Bounds on the lowest ²Σ⁺ and ⁴Σ⁺ levels of LiHeH³⁺ (line with spacings R and 3R/2, R = 1.25 bohr)

Three electrons move in the continuum around fixed nuclei: H, He and Li lie on a line in that order, with spacings R and 3R/2, where R = 1.25. In atomic units Ĥ = h₁ + h₂ + h₃ + 1/r₁₂ + 1/r₁₃ + 1/r₂₃, with h = −∇²/2 − 1/r_H − 2/r_He − 3/r_Li. Energies omit the nuclear repulsion, 2/1.25 + 6/1.875 + 3/3.125 = 5.76. The point group is C∞v, of whose rotations about the z axis only multiples of 45° are used to sort the states. In each of the sectors ²Σ⁺ (totally symmetric) and ⁴Σ⁺, the levels are E₀ ≤ E₁ ≤ …, with each multiplet counted once. Enclose E₀.

Bounds are rounded outwards (lower ones and ρ down, upper ones up). Percentage gaps come from the printed numbers.

The simplest bound unites the centres. With the hydrogen-like g_A = −∇²/2 − 6/r_A, h = (1/6)g_H + (1/3)g_He + (1/2)g_Li, so dropping the repulsion and filling each g's shells gives at least −40.5 for doublets (1s² 2s) and −27 for quartets (1s 2s 2p). The states of h below −1.04 are counted by the eigenvalues above 1 of its Birman–Schwinger kernel. Expanding that in 1950 Sturmians, with a bound on the rest, shows that eigenvalue number 24 is at most 0.969, so there are only 23: 9×σ + 5×π + 2×δ. Gaussian orbitals |i⟩ approximate those, and 2×π + 3×σ more allow for correlation. Bounds on their residuals prove h ≥ Σ eᵢ|i⟩⟨i| − 1.04(1 − P), where P projects on all 30. These are the main ones used below, with their radius about the centre of charge, their mean inverse distance from each kind of centre (which shows where they sit) and their e:

orbital | √⟨r²⟩ | ⟨1/r_H⟩ | ⟨1/r_He⟩ | ⟨1/r_Li⟩ | e
1σ | 1.25 | 0.33 | 0.56 | 2.96 | −5.907
2σ | 1.09 | 0.80 | 2.05 | 0.60 | −4.359
3σ | 1.78 | 1.05 | 0.82 | 0.65 | −2.616
1π | 1.67 | 0.41 | 0.63 | 0.72 | −2.500
4σ | 2.2 | 0.42 | 0.63 | 0.68 | −2.142
5σ | 2.4 | 0.50 | 0.66 | 0.70 | −2.009
1δ | 2.5 | 0.35 | 0.44 | 0.44 | −1.512
6σ | 2.6 | 0.61 | 0.51 | 0.52 | −1.468

Without repulsion a configuration has its bare energy, the sum of its e. Bazley's projection restores part of the repulsion: by Cauchy–Schwarz, 1/r₁₂ is at least the operator that is (Q r₁₂ Q)⁻¹ on a set Q of orbital pairs and 0 elsewhere. One use of it is to split Ĥ into pairs, as half the sum of hᵢ + hⱼ + 2/rᵢⱼ. Each term is then above −9.224 (³Σ⁺) as a triplet and −9.324 (¹Σ⁺) as a singlet. That gives (3/4)(−9.224 − 9.324) ≥ −13.911 for doublets, which have on average 3/2 pairs of each kind, and (3/2)(−9.224) ≥ −13.836 for quartets, whose three pairs are all triplets. With the three projected repulsions kept together, a state with an electron outside P is only known to lie above the other two electrons' bound plus that electron's −1.04. That is a ceiling on the bounds, at −10.310 − 1.04 = −11.350 for doublets and −9.736 − 1.04 = −10.776 for quartets. With all pairs in Q, the sectors with the lowest bounds are:

sector | lowest configuration | bare | configurations | E₀ ≥
²Σ⁺ | (1σ)² 2σ | −5.907 − 5.907 − 4.359 = −16.173 | 1306 | −13.568
²Π | (1σ)² 1π | −5.907 − 5.907 − 2.500 = −14.314 | 1743 | −11.712
²Δ | (1σ)² 1δ | −5.907 − 5.907 − 1.512 = −13.326 | 1082 | ceiling
⁴Σ⁺ | 1σ 2σ 3σ | −5.907 − 4.359 − 2.616 = −12.882 | 526 | −11.275
⁴Π | 1σ 2σ 1π | −5.907 − 4.359 − 2.500 = −12.766 | 805 | −11.112
⁴Δ | 1σ 2σ 1δ | −5.907 − 4.359 − 1.512 = −11.778 | 484 | ceiling
⁴Σ⁻ | 1σ (1π)² | −5.907 − 2.500 − 2.500 = −10.907 | 414 | ceiling

The next bare energies in ²Σ⁺ are 1σ (2σ)² at −14.625, (1σ)² 3σ at −14.430 and (1σ)² 4σ at −13.956. The next bare energies in ⁴Σ⁺ are 1σ 2σ 4σ at −12.408, 1σ 2σ 5σ at −12.275 and 1σ 2σ 6σ at −11.734. With Q limited to pairs of the lowest orbitals (27 s in all), the ceiling and the first two levels' bounds are:

orbitals | ²Σ⁺ ceiling | E₀ ≥ | E₁ ≥ | ⁴Σ⁺ ceiling | E₀ ≥ | E₁ ≥
2 | −11.509 | −13.796 | −13.086 | −10.808 | −12.385 | −11.911
3 | −11.502 | −13.759 | −12.619 | −10.792 | −11.895 | −11.762
5 | −11.499 | −13.756 | −12.617 | −10.792 | −11.895 | −11.762
7 | −11.470 | −13.723 | −12.567 | −10.788 | −11.334 | −11.217
12 | −11.460 | −13.704 | −12.554 | −10.785 | −11.318 | −11.018
23 | −11.451 | −13.692 | −12.537 | −10.783 | −11.304 | −10.971
26 | −11.431 | −13.662 | −12.508 | −10.781 | −11.292 | −10.963
30 | −11.350 | −13.568 | −12.484 | −10.776 | −11.275 | −10.946

For a normalized ψ of K symmetrized correlated Gaussians, λ = ⟨Ĥ⟩ is an upper bound and r = (Ĥ − λ)ψ is the residual. If λ < ρ ≤ E₁, then (Ĥ − E₀)(Ĥ − ρ) ≥ 0, which gives Temple's E₀ ≥ λ − ‖r‖²/(ρ − λ). Even with half its kinetic energy, h is certified to stay above −11.9. So with T the electrons' kinetic energy and any s > 0, Ĥ + c ≥ (T + s)/2 for c = 35.7 + s/2. Dividing the product by Ĥ + c discounts the residual's short wavelengths, and gives the weighted bound E₀ ≥ λ − μ(ρ + c)/(ρ − λ) for a certified μ ≥ 2⟨r|(T + s)⁻¹|r⟩. Both norms are rounded up far enough to cover the rounding of λ.

²Σ⁺ has ρ = −12.484, s = 10 and c = 40.7:

K | λ | ‖r‖² | μ | Temple's bound | weighted bound | seconds
4 | −13.214 | 30.4 | 0.254 | −54.9 | −23.032 | 0.1
8 | −13.315 | 24.2 | 0.125 | −42.5 | −17.560 | 0.3
16 | −13.367 | 15.5 | 0.0440 | −31.0 | −14.774 | 0.8
32 | −13.385 | 9.90 | 0.0163 | −24.4 | −13.896 | 1.9
64 | −13.392 | 5.08 | 0.00420 | −18.99 | −13.523 | 5.8
128 | −13.3938 | 2.60 | 0.000903 | −16.26 | −13.4219 | 21
256 | −13.39423 | 1.30 | 0.000192 | −14.83 | −13.40019 | 88

In the last row ρ − λ = 0.91023, so the weighted bound subtracts 0.000192·28.216/0.91023 ≤ 0.00596.

⁴Σ⁺ has ρ = −10.946, s = 10 and c = 40.7:

K | λ | ‖r‖² | μ | Temple's bound | weighted bound | seconds
4 | −10.956 | 22.2 | 0.243 | −2231.0 | −733.979 | 0.09
8 | −11.103 | 20.4 | 0.148 | −141.1 | −39.152 | 0.2
16 | −11.180 | 13.4 | 0.0746 | −68.5 | −20.666 | 0.6
32 | −11.219 | 10.1 | 0.0291 | −48.3 | −14.391 | 1.6
64 | −11.232 | 5.07 | 0.00861 | −29.0 | −12.128 | 6.1
128 | −11.236 | 2.83 | 0.00216 | −21.00 | −11.458 | 22
256 | −11.2374 | 1.61 | 0.000434 | −16.77 | −11.2818 | 96

In the last row ρ − λ = 0.2914, so the weighted bound subtracts 0.000434·29.754/0.2914 ≤ 0.0444.

Here are the lower bounds together. In brackets is each one's gap to the best upper bound, relative to the ionization energy (the ion's ground energy, from a separate trial function, less this level's upper bound: −10.180 + 13.394 = 3.214 for ²Σ⁺) and the mean electron repulsion (1.534 for ⁴Σ⁺).

method | ²Σ⁺ | ⁴Σ⁺
united centres | −40.5 (843%) | −27 (1028%)
bare | −16.173 (86%) | −12.882 (107%)
pairs | −13.911 (16%) | −13.836 (169%)
Bazley, 30 orbitals | −13.568 (5.4%) | −11.275 (2.5%)
Temple | −14.83 (45%) | −16.77 (361%)
weighted | −13.40019 (0.19%) | −11.2818 (2.9%)
E₀ ∈ | [−13.40019, −13.39423] | [−11.275, −11.2374]

⁴Σ⁺ − ²Σ⁺ is in [2.11923, 2.16279], and the first row whose bound on ⁴Σ⁺ proves that order is "bare". Adding 5.76 for the centres puts ²Σ⁺ above −7.641, at least 1.581 above separated ground-state Li⁺ + He⁺ + H⁺ (at most −(3 − 5/16)² − 2 ≤ −9.222, by a screened 1s² trial function). Adding 5.76 for the centres puts ⁴Σ⁺ above −5.515, at least 1.485 above separated ground-state Li²⁺ + He⁺ + H (−9/2 − 2 − 1/2 = −7). The lowest doublet is ²Σ⁺, as the same methods give ²Π ≥ −11.712 and at least −11.350 in every other sector. The lowest quartet is ⁴Σ⁺, as the same methods give ⁴Π ≥ −11.112 and at least −10.776 in every other sector. The last trial functions have these means, which are not bounds (Σ runs over the electrons or their pairs, and equivalent centres are averaged):

state | kinetic energy | r₁₂ | Σ1/rᵢⱼ | Σ1/r_H | Σ1/r_He | Σ1/r_Li
²Σ⁺ | 9.361 | 1.72 | 2.580 | 1.547 | 3.126 | 5.846
⁴Σ⁺ | 8.074 | 2.34 | 1.534 | 2.297 | 3.271 | 4.002